A contact force in a linear-plus-cubic potential

(a) A particle on the line has H = −d²/dx² − (1/2)δ(x) + V with V = |x|³ + 4|x| (ħ²/2m = 1). Enclose its lowest energy E₀.
(b) As in (a), with V = 4|x|³ + 4|x|.

Bounds are rounded outwards (lower ones down, upper ones up). Gaps and percentages come from the rounded numbers as printed.

(a) The ground state is even, so work on x > 0. The energy is ∫(ψ′² + Vψ²) − (1/4)ψ(0)². Completing the square with any W gives ∫((ψ′ + Wψ)² + Uψ²), with U = V + W′ − W², plus a boundary term. The boundary term is (W(0) − 1/4)ψ(0)², so W(0) = 1/4 gives E₀ ≥ inf U.

For W = 1/4, U = x³ + 4x − 1/16, and
  U + 1/16 = x³ + 4x ≥ 0
so E₀ ≥ −1/16 > −0.063.

With W = 1/4 + ax, inf U is largest near a = 1.87. For W = 1/4 + 9x/5, U = x³ + 4x + 9/5 − (81x²/25 + 9x/10 + 1/16), and
  U − 139/80 = x³ − 81x²/25 + 31x/10 = x(x − 81/50)² + 1189x/2500 ≥ 0
so E₀ ≥ 139/80 > 1.737.

With W = 1/4 + ax/(x + 2), inf U is largest near a = 4.58. For W = 1/4 + 14x/(3(x + 2)), U = x³ + 4x + 28/(3(x + 2)²) − (59x + 6)²/(144(x + 2)²), and
  (x + 2)²(U − 2123/960) = x⁵ + 4x⁴ + 8x³ − 29909x²/2880 + 179x/80 + 19/80 = (x − 1/2)²(x³ + 5x² + 51x/4 + 19/20) + 95x²/576 ≥ 0
so E₀ ≥ 2123/960 > 2.211.

Upper bound. In this form of the energy a trial state needs no condition at 0. Take ψ = (1 + 5x/2)φ with φ = e^(−5x/2), so that ψ′/φ = −25x/4. Averaging over the normalized φ², ⟨xⁿ⁺¹⟩/⟨xⁿ⟩ = (n + 1)/5, so ⟨x⟩ = 1/5, ⟨x²⟩ = 2/25, ⟨x³⟩ = 6/125, ⟨x⁴⟩ = 24/625 and ⟨x⁵⟩ = 24/625. Then
  norm = ⟨25x²/4 + 5x + 1⟩ = 1/2 + 1 + 1 = 5/2
  kinetic = ⟨625x²/16⟩ = 25/8
  potential = ⟨25x⁵/4 + 5x⁴ + 26x³ + 20x² + 4x⟩ = 6/25 + 24/125 + 156/125 + 8/5 + 4/5 = 102/25
Also ψ(0)²/∫φ² = 5, so E₀ ≤ (25/8 + 102/25 − 5/4)/(5/2) = 1191/500 = 2.382.

Take ψ = (1 + 13x/4 + 21x²/4)φ with φ = e^(−7x/2), so that ψ′/φ = −147x²/8 − 7x/8 − 1/4. Averaging over the normalized φ², ⟨xⁿ⁺¹⟩/⟨xⁿ⟩ = (n + 1)/7, so ⟨x⟩ = 1/7, ⟨x²⟩ = 2/49, ⟨x³⟩ = 6/343, ⟨x⁴⟩ = 24/2401, ⟨x⁵⟩ = 120/16807, ⟨x⁶⟩ = 720/117649 and ⟨x⁷⟩ = 720/117649. Then
  norm = ⟨441x⁴/16 + 273x³/8 + 337x²/16 + 13x/2 + 1⟩ = 27/98 + 117/196 + 337/392 + 13/14 + 1 = 205/56
  kinetic = ⟨21609x⁴/64 + 1029x³/32 + 637x²/64 + 7x/16 + 1/16⟩ = 27/8 + 9/16 + 13/32 + 1/16 + 1/16 = 143/32
  potential = ⟨441x⁷/16 + 273x⁶/8 + 2101x⁵/16 + 143x⁴ + 341x³/4 + 26x² + 4x⟩ = 405/2401 + 3510/16807 + 31515/33614 + 3432/2401 + 1023/686 + 52/49 + 4/7 = 14090/2401
Also ψ(0)²/∫φ² = 7, so E₀ ≤ (143/32 + 14090/2401 − 7/4)/(205/56) < 2.346.

So 2.211 ≤ E₀ ≤ 2.346, a gap of 5.6% of the height above the sum of min V and the bare contact level (2.40). Numerically (uncertified) E₀ ≈ 2.3359. On the same scale the lower bounds −0.063, 1.737 and 2.211 miss it by 100%, 25% and 5.2%, and the upper bounds 2.382 and 2.346 by 1.9% and 0.42%.

(b) The boundary term is (W(0) − 1/4)ψ(0)², so W(0) = 1/4 gives E₀ ≥ inf U.

For W = 1/4, U = 4x³ + 4x − 1/16, and
  U + 1/8 = 4x³ + 4x + 1/16 ≥ 0
so E₀ ≥ −1/8 = −0.125.

With W = 1/4 + ax, inf U is largest near a = 2.57. For W = 1/4 + 64x/25, U = 4x³ + 4x + 64/25 − (4096x²/625 + 32x/25 + 1/16), and
  U − 999/400 = 4x³ − 4096x²/625 + 68x/25 = 4x(x − 512/625)² + 13924x/390625 ≥ 0
so E₀ ≥ 999/400 > 2.497.

With W = 1/4 + ax/(x + 5), inf U is largest near a = 13.2. For W = 1/4 + 66x/(5(x + 5)), U = 4x³ + 4x + 66/(x + 5)² − (269x + 25)²/(400(x + 5)²), and
  (x + 5)²(U − 1031/400) = 4x⁵ + 40x⁴ + 104x³ − 3587x²/25 + 203x/5 = x(x − 1/2)²(4x² + 44x + 496/25) + (3179/25)x(x − 9/17)² ≥ 0
so E₀ ≥ 1031/400 > 2.577.

Upper bound. Take ψ = (1 + 3x)φ with φ = e^(−3x), so that ψ′/φ = −9x. Averaging over the normalized φ², ⟨xⁿ⁺¹⟩/⟨xⁿ⟩ = (n + 1)/6, so ⟨x⟩ = 1/6, ⟨x²⟩ = 1/18, ⟨x³⟩ = 1/36, ⟨x⁴⟩ = 1/54 and ⟨x⁵⟩ = 5/324. Then
  norm = ⟨9x² + 6x + 1⟩ = 1/2 + 1 + 1 = 5/2
  kinetic = ⟨81x²⟩ = 9/2
  potential = ⟨36x⁵ + 24x⁴ + 40x³ + 24x² + 4x⟩ = 5/9 + 4/9 + 10/9 + 4/3 + 2/3 = 37/9
Also ψ(0)²/∫φ² = 6, so E₀ ≤ (9/2 + 37/9 − 3/2)/(5/2) = 128/45 < 2.845.

Take ψ = (1 + 7x/2 + 8x²)φ with φ = e^(−4x), so that ψ′/φ = −32x² + 2x − 1/2. Averaging over the normalized φ², ⟨xⁿ⁺¹⟩/⟨xⁿ⟩ = (n + 1)/8, so ⟨x⟩ = 1/8, ⟨x²⟩ = 1/32, ⟨x³⟩ = 3/256, ⟨x⁴⟩ = 3/512, ⟨x⁵⟩ = 15/4096, ⟨x⁶⟩ = 45/16384 and ⟨x⁷⟩ = 315/131072. Then
  norm = ⟨64x⁴ + 56x³ + 113x²/4 + 7x + 1⟩ = 3/8 + 21/32 + 113/128 + 7/8 + 1 = 485/128
  kinetic = ⟨1024x⁴ − 128x³ + 36x² − 2x + 1/4⟩ = 6 − 3/2 + 9/8 − 1/4 + 1/4 = 45/8
  potential = ⟨256x⁷ + 224x⁶ + 369x⁵ + 252x⁴ + 117x³ + 28x² + 4x⟩ = 315/512 + 315/512 + 5535/4096 + 189/128 + 351/256 + 7/8 + 1/2 = 27871/4096
Also ψ(0)²/∫φ² = 8, so E₀ ≤ (45/8 + 27871/4096 − 2)/(485/128) = 42719/15520 < 2.753.

So 2.577 ≤ E₀ ≤ 2.753, a gap of 6.3% of the height above the sum of min V and the bare contact level (2.79). Numerically (uncertified) E₀ ≈ 2.7250. On the same scale the lower bounds −0.125, 2.497 and 2.577 miss it by 102%, 8.2% and 5.3%, and the upper bounds 2.845 and 2.753 by 4.3% and 1.0%.